First stop band of a dielectric stack of three layers

An infinite stack of period 1 has thicknesses d = 0.1, 0.1 and 0.8 and permittivities ε = 3, 16 and 9. Let ν be the period over the vacuum wavelength, and λ = (2πν)². At normal incidence −(p u′)′ = λ w u, with p = 1 and w = ε. Bound the edges ν₁ and ν₂ of the first gap.

Bounds are rounded outwards (lower ones down, upper ones up). Percentages come from the printed numbers, and those after “at least” are rounded down.

The edges are the two lowest antiperiodic eigenvalues λⱼ = 1/xⱼ, and by Hadamard's theorem the period's transfer matrix has (2 + tr T)/4 = Π(1 − λxⱼ). A layer with r = d/p, m = wd and φ² = λrm multiplies (u, pu′) by [[cos φ, r sin φ/φ], [−λm sin φ/φ, cos φ]]. The running product T is a power series with exact rational coefficients, shown here cut short and rounded:

through layer | r | m | T₁₁ | T₁₂ | T₂₁ | T₂₂
1 | 0.1 | 0.3 | 1 − 0.015λ + 0.0000375λ² | 0.1 − 0.0005λ | −0.3λ + 0.0015λ² | 1 − 0.015λ + 0.0000375λ²
2 | 0.1 | 1.6 | 1 − 0.125λ + 0.0032542λ² | 0.2 − 0.012667λ | −1.9λ + 0.092167λ² | 1 − 0.255λ + 0.0073708λ²
3 | 0.8 | 7.2 | 1 − 4.525λ + 3.2786λ² | 1 − 1.5607λ | −9.1λ + 13.376λ² | 1 − 4.575λ + 3.5978λ²

The full, unrounded product has
(2 + tr T)/4 ≈ 1 − 2.275 λ + 1.7190896 λ² − 0.51657600 λ³ + 0.082737742 λ⁴ − 0.0082140926 λ⁵ + …

The xⱼ are the Green's operator's eigenvalues, all positive, and Newton's identities give its traces sₙ = Σ xⱼⁿ:
s₁ = Σr Σm/4 = 1×9.1/4 = 2.275
s₂ ≈ 2.275 s₁ − 1.7190896 × 2 ≈ 1.7374458
s₃ ≈ 2.275 s₂ − 1.7190896 s₁ + 0.51657600 × 3 ≈ 1.5914884
s₄ ≈ 2.275 s₃ − 1.7190896 s₂ + 0.51657600 s₁ − 0.082737742 × 4 ≈ 1.4780705
s₅ ≈ 2.275 s₄ − 1.7190896 s₃ + 0.51657600 s₂ − 0.082737742 s₁ + 0.0082140926 × 5 ≈ 1.3770641

Since x₁ ≤ s₁, ν₁ ≥ 0.105 (Lyapunov, Krein). The ratio sₙ/sₙ₋₁ bounds x₁ from below, being a weighted mean of the xⱼ. Likewise the roots of (s₃ − xs₂)(s₅ − xs₄) = (s₄ − xs₃)² are Ritz values, and bound x₁ and x₂ from below. From these s₂ to s₅, x² − 1.142204x + 0.1955361 ≈ 0, so x₁ ≥ 0.93251 and x₂ ≥ 0.209. Each leaves less of s₅ for the other: x₁⁵ + x₂⁵ ≤ s₅, with x₂ ≤ x₁, gives x₁ ≤ 1.06603 and x₂ ≤ 0.924. The exact traces confirm all four. Without rounding, in terms of ν = 1/(2π√x), and ending at other traces, against a true gap of about 0.007487 (uncertified, from the roots of 2 + tr T):

last trace | ν₁ | ν₂ | share of the gap proved
1 | ≥ 0.105 | ≥ 0.149 | none
2 | [0.138, 0.183] | ≥ 0.164 | none
3 | [0.147, 0.167] | ≥ 0.165 | none
4 | [0.151, 0.166] | [0.165, 0.635] | none
5 | [0.154, 0.165] | [0.165, 0.348] | none
6 | [0.1563, 0.1644] | [0.165, 0.205] | 8.01%
7 | [0.1604, 0.1631] | [0.1674, 0.1731] | 57.4%
8 | [0.16175, 0.16211] | [0.16903, 0.16980] | 92.4%
9 | [0.161905, 0.161946] | [0.169363, 0.169457] | 99.1%

Nine traces take 10 ms and forbid 0.161946 < ν < 0.169363, a band 4.5% as wide as its central frequency. By their upper bounds, the two edges supply at least 42% and 38% of s₁, and 56% and 43% of s₃. The travel time is Σ√(rm) ≈ 0.173 + 0.400 + 2.40, so Bragg's condition gives ν ≈ 0.168, inside the gap.